Delsarte–Yudin and Cohn–Woo three-point bounds for 38 axes on ℝP⁷ with the long-range repulsion −√r

N = 38 undirected axes in ℝ⁸ act as classical particles. Two at an angle θ have the distance r = sin θ. The energy E sums −√r over all 703 pairs, and E₀ is its minimum.

Bounds are rounded outwards (lower ones down, upper ones up). The percentages that pairs and triples leave or close come from the printed bounds, and shares of the slack are rounded so that they add up.

With t = cos²θ, a pair has f(t) = −(1 − t)^(1/4). The zonal polynomials of ℝP⁷ are P₁ = (8t − 1)/7, P₂ = (40t² − 20t + 1)/21, P₃ = (896t³ − 840t² + 180t − 5)/231, P₄ = (3840t⁴ − 5376t³ + 2240t² − 280t + 5)/429, … By the addition theorem, each structure factor S_k = 1 + (1/19) Σ_pairs P_k(t) is a sum of squares. For h = Σ c_k P_k,
E = 722 c₀ − 19 h(1) + Σ_pairs (f − h) + 19 Σ_(k≥1) c_k S_k,
so E₀ ≥ 722 c₀ − 19 h(1) if h ≤ f and c₁, c₂, … ≥ 0.

Where should h touch f? The uniform moments are ⟨t^j⟩ = 1/8, 3/80, 1/64, … If S₁ to S_m vanished, a particle's 37 partners would have Σ t^j = 38⟨t^j⟩ − 1 = 15/4, 17/40, −13/32, … up to j = m. Rule m, the Gauss or Radau quadrature for these sums, puts w partners at each root t of a polynomial. As f's derivatives are nonnegative, its Hermite interpolant there is an h ≤ f. Each has c_k ≥ 0, and proves E₀ ≥ 19 Σ w f. The last column is the rule's own 1 + Σ w P_(m+1)(t), which no real configuration can make negative. All entries are calculated from the unrounded t and w.
m | polynomial | t (w) | f(t) | lower bound | S_(m+1)
1 | 148t − 15 | 0.101 (37) | −0.9736 | −684.468 | −0.086
2 | t(150t − 17) | 0 (3.91), 0.113 (33.09) | −1.000, −0.9704 | −684.3762 | 1.8
At m = 3, 40t² + 400t − 41 has a root outside (0, 1). Rule 2 has S₄ = 0.65, S₅ = 1.1, S₆ = 1.1, S₇ = 0.88, S₈ = 1.1, and nothing negative up to k = 14, so by duality those degrees add nothing.

For an explicit h of degree 2, round the nodes to 0, 0.1, 0.1 (doubled where h is tangent). Calculated unrounded and shown to 7 decimals, f's divided differences are
order 0: −1, −0.9740037, −0.9740037
order 1: 0.2599625, 0.2705566
order 2: 0.1059406
h = −1 + 0.2599625t + 0.1059406t(t − 0.1)
= −1 + 0.2493685t + 0.1059406t²
= −0.9648562 + 0.2645464 P₁ + 0.0556188 P₂.
Here f − h = t(t − 0.1)² f⁽³⁾(ξ)/6 ≥ 0, h(1) = −0.644691 and E₀ ≥ −684.378.

Could real particles follow rule 2? Call its shells A, B. The polynomials ℓ_a = Σ ℓ_ak P_k that are 1 on shell a and 0 on the others are −0.1029 − 7.7206 P₁, 1.1029 + 7.7206 P₁. Sums of their products would be uniform averages, so a pair in shell c, at t, would carry 38 Σ ℓ_ak ℓ_bk P_k(t)/n_k − ℓ_a(1)δ_bc − ℓ_b(1)δ_ac triangles with the other sides a and b, where n_k = 1, 35 counts harmonics. The table uses the unrounded t and ℓ.
ab on c | Gram determinant (best signs) | count
AA on A | 1 | 6.804
AB on A | 0.887 | −3.893
BB on A | 0.773 | 36.981
AA on B | 0.887 | −0.46
AB on B | 0.773 | 4.372
BB on B | 0.736 | 27.716
The count is negative for AB on A and AA on B.

For three distinct particles x, y, z let u = x·y, v = x·z, p = y·z − uv and q = (1 − u²)(1 − v²). The zonal polynomials of the azimuths about x become Q₀ = 1, Q₁ = p, Q₂ = (7p² − q)/6, Q₃ = (3p³ − pq)/2, Q₄ = (33p⁴ − 18p²q + q²)/16, Q₅ = (143p⁵ − 110p³q + 15pq²)/48, … Averaged over triples, for i, j of the parity of k, M_k[i, j] = 36⟨u^i v^j Q_k⟩ + ⟨u^(i+j) (1 − u²)^k⟩ is positive semidefinite, by the same addition theorem, and the Gram determinant requires q ≥ p². A semidefinite program adds this up to total degree D, and interval arithmetic verifies its bound.
D | moments | nearest shells t (w) with w > 0.06, uncertified | lower bound | seconds
8 | 14 | 0 (3.8), 0.11 (33.1) | −684.3754 | 0.3
12 | 33 | 0.03 (6.7), 0.1 (8.3), 0.12 (22) | −684.3731 | 0.3
16 | 63 | 0 (1.8), 0.07 (11), 0.12 (24.2) | −684.3730 | 0.8
20 | 107 | 1×10⁻⁵ (1.8), 0.07 (11.1), 0.12 (24) | no gain | 3.5

The best of 1000 numerical descents has, numerically, 4 kinds of site (16 + 12 + 8 + 2), with t from 0 to 0.177. Its verified energy gives −684.3730 ≤ E₀ ≤ −684.3200. Random positions average −677.562, so the correlation energy (the amount that the upper bound saves) is 6.758. Pairs alone leave 0.83% of the correlation energy. Triples close 1.4% of that at D = 8, 5.5% at D = 12, 5.7% at D = 16 and 5.7% at D = 20, leaving 0.78%.

At D = 12 the gain over pairs (uncertified) falls to 9% without M₁, 21% without M₂ and under 1% without M₃. It stays above 95% without any one of q ≥ p², M₀, M₄ and M₅. These tests don't cover the other constraints. At D = 16, S₁ to S₄ are 0, 0.00060, 1.8, 0.63 in the relaxed optimum (where 0 means under 10⁻⁴) and 0.00015, 0.047, 1.7, 0.68 in the trial. On the trial, the certificate's slack comes from M₂ (34%), M₄ (26%), M₃ (25%), penalized triangles (11%) and smaller terms (4%). No pair's slack can exceed the gap, so interval bounds on it show that a ground state has every r ≥ 0.19.